Sharing out the kinetic energy in H₁₀⁹⁺ as an eclipsed square dumbbell

Nucleus 1 (charge 1) is at (0,0,0.3); nucleus 2 (charge 1) is at (0,0,−0.3); nuclei 3–6 (charge 1) are at height z = 0.6, 0.42 from the z axis, at azimuths 0°, 90°, 180° and 270°; nuclei 7–10 (charge 1) are at height z = −0.6, 0.42 from the z axis, at azimuths 0°, 90°, 180° and 270°. They are held fixed. An electron in ℝ³, at distances r₁, …, r₁₀ from them, has H = −½Δ − 1/r₁ − … − 1/r₁₀ in atomic units. How well do fragments of fewer than 10 nuclei bound its ground energy E from below?

Bounds are rounded outwards (lower ones down, upper ones up). Gaps, and the percentages of them closed, come from the printed bounds.

The point group D₄h makes the sites within {1,2} and {3–10} equivalent. The distances are
site | to 1,2 | to 3–10
1 | 0.6 | 0.516 (×4), 0.993 (×4)
3 | 0.516, 0.993 | 0.594 (×2), 0.84, 1.2, 1.34 (×2), 1.46

If H is an average of Hamiltonians with charges on fewer sites, E is at least the average of their ground energies, since H's ground state is a trial state for each of these fragments. If each fragment's weight is shared among its images under D₄h, it's enough to match the total charges 2 on {1,2} and 8 on {3–10}. Single atoms do best with charge 10 each and the weights 1/5 and 4/5, which gives E ≥ −50. For more sites, a search with linear programs picks weights, and charges in steps of 0.5. Beyond pairs it skips some sets of sites, favouring the most spread out. Pairs are certified in spheroidal coordinates, larger fragments by Birman–Schwinger.

With nearest-neighbour pairs:
−½Δ − 2/r₁ − 8/r₃ (sites 0.516 apart) ≥ −35.91, weight 1
Its images average to H, so E ≥ −35.91.

With all pairs:
−½Δ − 5/r₁ − 5/r₇ (sites 0.993 apart) ≥ −18.16, weight 2/5
−½Δ − 5/r₃ − 5/r₉ (sites 1.46 apart) ≥ −16.03, weight 3/5
The charges add up: (2/5)(5) = 2 on {1,2}; (2/5)(5) + (3/5)(10) = 8 on {3–10}. So E ≥ −(2/5)(18.16) − (3/5)(16.03) ≥ −16.89.

With triples:
−½Δ − 3.5/r₁ − 3/r₇ − 3/r₉ (sites 0.993, 0.993, 0.84 apart) ≥ −13.37, weight 4/21
−½Δ − 4/r₁ − 3.5/r₇ − 3.5/r₉ ≥ −16.29, weight 1/3
−½Δ − 3/r₃ − 3/r₅ − 3.5/r₈ (sites 0.84, 1.34, 1.34 apart) ≥ −11.80, weight 10/21
The charges add up: (4/21)(3.5) + (1/3)(4) = 2 on {1,2}; (4/21)(6) + (1/3)(7) + (10/21)(9.5) = 8 on {3–10}. So E ≥ −(4/21)(13.37) − (1/3)(16.29) − (10/21)(11.80) ≥ −13.60.

With quadruples:
−½Δ − 2.5/r₁ − 2/r₃ − 2.5/r₈ − 2.5/r₁₀ (sites 0.516, 0.993, 0.993, 1.34, 1.34, 0.84 apart) ≥ −12.18, weight 4/5
−½Δ − 3/r₃ − 3/r₅ − 3/r₈ − 3/r₁₀ (sites 0.84, 1.34, 1.34, 1.34, 1.34, 0.84 apart) ≥ −14.18, weight 1/5
The charges add up: (4/5)(2.5) = 2 on {1,2}; (4/5)(7) + (1/5)(12) = 8 on {3–10}. So E ≥ −(4/5)(12.18) − (1/5)(14.18) ≥ −12.58.

All 10 nuclei together, with 17 Sturmian shells each, give −11.9671 ≤ E ≤ −11.9651 in 3.8 s. Gaps are measured from −11.9651.
fragments | site sets tried | lower | gap/(−E) | previous gap closed | added time
atoms | 2 | −50 | 318% | – | –
nearest-neighbour pairs | 1 | −35.91 | 200% | 37% | 0.4 s
all pairs | 8 | −16.89 | 41% | 79% | 0.7 s
triples | 7 | −13.60 | 14% | 67% | 11 s
quadruples | 10 | −12.58 | 5.1% | 62% | 14 s

By weight, the chosen pairs are 1.27 apart, against 0.937 over all 45 pairs. Searching again without one pair and its equivalents takes −16.89 to −17.38 for {1,7} and −17.12 for {3,9}. The pair bound lets each fragment choose its own state, with these uncertified moments:
state | ⟨−½Δ⟩ | ⟨1/r⟩ at 1,2 | ⟨1/r⟩ at 3–10
{1,7}, charges 5, 5 | 11.0 | 2.92 | 2.92
{3,9}, charges 5, 5 | 12.0 | – | 2.80
all 10 | 3.1 | 2.04 | 1.37
On average they pay 11.6 of kinetic energy for 28.5 of attraction, where the real state pays 3.1 for 15.1.